Glauber dynamics of the Ising model with mixed couplings in a field on the anisotropic honeycomb lattice

Every site of the anisotropic honeycomb lattice (each site has 2 zigzag bonds and 1 vertical bond) has a spin + or −. A configuration's weight has a factor 3 per zigzag bond with equal spins, 9/10 per vertical bond with equal spins and 5 per +. At rate 1 each site is redrawn given the rest. Bound the generator's least nonzero decay rate Δ, for all large periodic systems whose sides are multiples of 6 cells.

All bounds and ranges are rounded outwards (lower limits down, upper ones up). The percentage width comes from the printed bounds.

Dobrushin's bound. A one-site difference between two coupled copies heals at rate 1. It spreads to a neighbour no faster than its influence, the total variation by which it changes that neighbour's law. So Δ ≥ 1 − Σ influence. Throughout, outside neighbours are treated as independent, even if shared or adjacent, which only adds cases. A site's law, as one neighbour (the partner) changes, with one row for each value of its odds:
other neighbours | odds +:− without the partner | P(+) if the partner is +, − | influence
zigzag bond:
zigzag +, vertical + | 27:2 | 81/83, 9/11 | 144/913
zigzag +, vertical − | 50:3 | 50/51, 50/59 | 400/3009
zigzag −, vertical + | 3:2 | 9/11, 1/3 | 16/33
zigzag −, vertical − | 50:27 | 50/59, 50/131 | 3600/7729
vertical bond:
zigzag ++ | 45:1 | 81/83, 50/51 | 19/4233
zigzag +− | 5:1 | 9/11, 50/59 | 19/649
zigzag −− | 5:9 | 1/3, 50/131 | 19/393
Here 1 − (2·16/33 + 1·19/393) is about −0.018, so it fails.

Pairs. Minus the generator is a sum H of projectors hₓ = 1 − (conditional average over site x), which commute unless adjacent, so H² ≥ H + Σ{h,h′} over bonds. Also {h,h′} ≥ −c(h + h′), with c the two sites' maximal correlation given the rest. The largest distinct values:
bond | their odds without each other | joint weights | c²
zigzag | 3:2, 3:2 | [[9,2], [2,4]] | 32²/(11·6·11·6) = 256/1089
vertical | 5:9, 5:9 | [[25,50], [50,81]] | 475²/(75·131·75·131) = 361/154449
So the largest c on each bond equals the largest influence, and this gains nothing on Dobrushin.

The coefficient of h may depend on the other sites, which h leaves alone. An exact check shows {h,h′} + ah + a′h′ ≥ 0 with these a, listed by the site's odds without its partner, for partner +, −:
zigzag bond: 27:2 → 0.34, 0.03; 50:3 → 0.34, 0; 50:27 → 0.61, 0.31; 3:2 → 0.64, 0.34
vertical bond: 45:1 → 0.01, 0.02; 5:1 → 0.03, 0.08; 5:9 → 0.02, 0.07
Over its bonds, a site's a add up to 2·0.34 + 0.01 = 0.69 amid zigzag ++, vertical +; 2·0.34 + 0.02 = 0.7 amid zigzag ++, vertical −; 0.03 + 0.64 + 0.03 = 0.7 amid zigzag +−, vertical +; 0 + 0.61 + 0.08 = 0.69 amid zigzag +−, vertical −; 2·0.34 + 0.02 = 0.7 amid zigzag −−, vertical +; 2·0.31 + 0.07 = 0.69 amid zigzag −−, vertical −. The largest possible sum is 0.7, so Δ ≥ 0.3.

Clusters. A semidefinite program shares the products in H² among the bonds and the connected sets of k sites, so that each set's Σb{h,h′} + Σah is ≥ 0 for every boundary. Then Δ ≥ 1 − Σa, summed over the sets that contain a site.
k | shapes | boundary cases | Δ ≥ (each a constant) | Δ ≥ (each a depends on the neighbours) | unknowns in the latter | seconds
2 | 2 | 16 | fails (≈ −0.018) | 0.319 | 14 | 0.02
3 | 2 | 60 | 0.242 | 0.541 | 55 | 0.09
4 | 5 | 187 | 0.400 | 0.601 | 132 | 2
5 | 8 | 698 | 0.483 | 0.618 | 345 | 52
Without the positive products of non-neighbours, k = 5 gives 0.359.

Upper bound. Δ ≤ ⟨H²⟩/⟨H⟩ for any test function. Take Σεₓuₓ, with u = 1, −1 on +, − and ε changing sign across vertical bonds only. With dₓ = hₓuₓ, the ratio is 1 + 2Σ_bonds Re(ε*ε′)⟨dd′⟩/Σ_sites |ε|²⟨d²⟩. Each average lies between its extremes over all boundary conditions of a surrounding patch:
patch | ⟨d²⟩ | ⟨dd′⟩ zigzag | ⟨dd′⟩ vertical | Δ ≤
6 sites (0.02 s) | 0.106 to 0.239 | −0.0607 to −0.0164 | 0.00065 to 0.00499 | 0.861
10 sites (0.03 s) | 0.12 to 0.164 | −0.0425 to −0.0195 | 0.0007 to 0.00186 | 0.758
14 sites (0.04 s) | 0.126 to 0.149 | −0.0288 to −0.0218 | 0.00073 to 0.00126 | 0.703
20 sites (1 s) | 0.127 to 0.136 | −0.0263 to −0.0224 | 0.000779 to 0.000965 | 0.665
Per cell, the last is 1 + (−4·0.0224 − 2·0.000779)/(2·0.136). So 0.618 ≤ Δ ≤ 0.665, a width of 7.1% of the upper bound.